Ground state of 6 logarithmic charges on the half-line x > −3 beside 2 fixed charges

6 classical unit charges move on the half-line x > −3, with the pair energy −ln|x − x′|. Each also has the energy U(x) = x − (3/2) ln|x + 3| − ln|x|, from a uniform field, a charge 3/2 fixed at −3 and a charge 1 fixed at 0. Find the lowest energy E₀, and how many charges lie on each side of 0.

Bounds, including the cost of any other n, are rounded outwards (lower ones down, upper ones up). Gaps come from the printed bounds.

With the order fixed, and the number n of charges left of 0, every term is convex, so the energy lies above its tangent plane and a stationary point is that sector's minimum. Following Stieltjes, let y = Π(x − x_i). The force on x_i from the other mobile charges is y″/(2y′), and must equal U′ = 1 − (3/2)/(x + 3) − 1/x. So (x² + 3x)y″ + (−2x² − x + 6)y′ vanishes at all 6 zeros of y, and is a multiple of y. The leading power fixes the factor as −12x + λ, with λ still free.

Moving −12xy to the left leaves a tridiagonal eigenvalue problem for λ:
1 ↦ 12x
x ↦ 10x² − x + 6
x² ↦ 8x³ + 18x
x³ ↦ 6x⁴ + 3x³ + 36x²
x⁴ ↦ 4x⁵ + 8x⁴ + 60x³
x⁵ ↦ 2x⁶ + 15x⁵ + 90x⁴
x⁶ ↦ 24x⁶ + 126x⁵
The leading minors of λ minus this matrix, by the three-term recursion, are
λ
λ² + λ − 72
λ³ + λ² − 252λ
λ⁴ − 2λ³ − 543λ² + 468λ + 20736
λ⁵ − 10λ⁴ − 887λ³ + 4452λ² + 107712λ − 165888
λ⁶ − 25λ⁵ − 1097λ⁴ + 18477λ³ + 236412λ² − 1950048λ − 4976640
λ⁷ − 49λ⁶ − 749λ⁵ + 47325λ⁴ + 16488λ³ − 8745840λ² + 14681088λ + 161243136

The last has 7 real roots. Each gives a y with a different n, as isolating its zeros in interval arithmetic shows, so every sector is covered. Σx and E use the unrounded zeros.
λ | Σx | zeros | n | E, at least
−26.706 | 25.353 | 0.365, 1.2, 2.49, 4.286, 6.739, 10.273 | 0 | −16.6430
−14.299 | 19.149 | −2.368, 0.588, 1.802, 3.571, 6.013, 9.543 | 1 | −22.6536
−3.637 | 13.819 | −2.544, −1.723, 1.078, 2.853, 5.307, 8.848 | 2 | −25.6105
5.844 | 9.078 | −2.631, −2.001, −1.086, 2.058, 4.581, 8.157 | 3 | −26.071857
16.146 | 3.927 | −2.693, −2.18, −1.465, −0.628, 3.6, 7.292 | 4 | −24.1673
28.536 | −2.268 | −2.744, −2.32, −1.738, −1.049, −0.385, 5.968 | 5 | −19.5447
43.115 | −9.558 | −2.785, −2.432, −1.947, −1.368, −0.766, −0.259 | 6 | −11.6533
Each sector attains its E, so −26.071857 ≤ E₀ ≤ −26.071856, with n = 3. Any other n costs at least 0.46 more. For n = 3, y ≈ x⁶ − 9.078x⁵ − 10.72x⁴ + 140.0x³ + 130.2x² − 428.0x − 439.4.

Cluster bounds, for comparison. Averaging over all subsets of m charges, E is 30/(m(m − 1)) times the mean energy of a subset in the weaker field tU, with t = (m − 1)/5. The same equation gives a subset's minimum. The last column is the gap per pair, relative to the unit coupling.
m | t | best positions | minimum | factor | lower bound | gap
2 | 1/5 | −2.279, 5.508 | −2.45681 | 15 | −36.853 | 72%
3 | 2/5 | −2.344, 1.827, 7.29 | −6.14895 | 5 | −30.745 | 31%
4 | 3/5 | −2.545, −1.366, 2.706, 7.347 | −11.47857 | 5/2 | −28.697 | 18%
5 | 4/5 | −2.546, −1.588, 1.579, 4.235, 8.225 | −18.08624 | 3/2 | −27.130 | 7.1%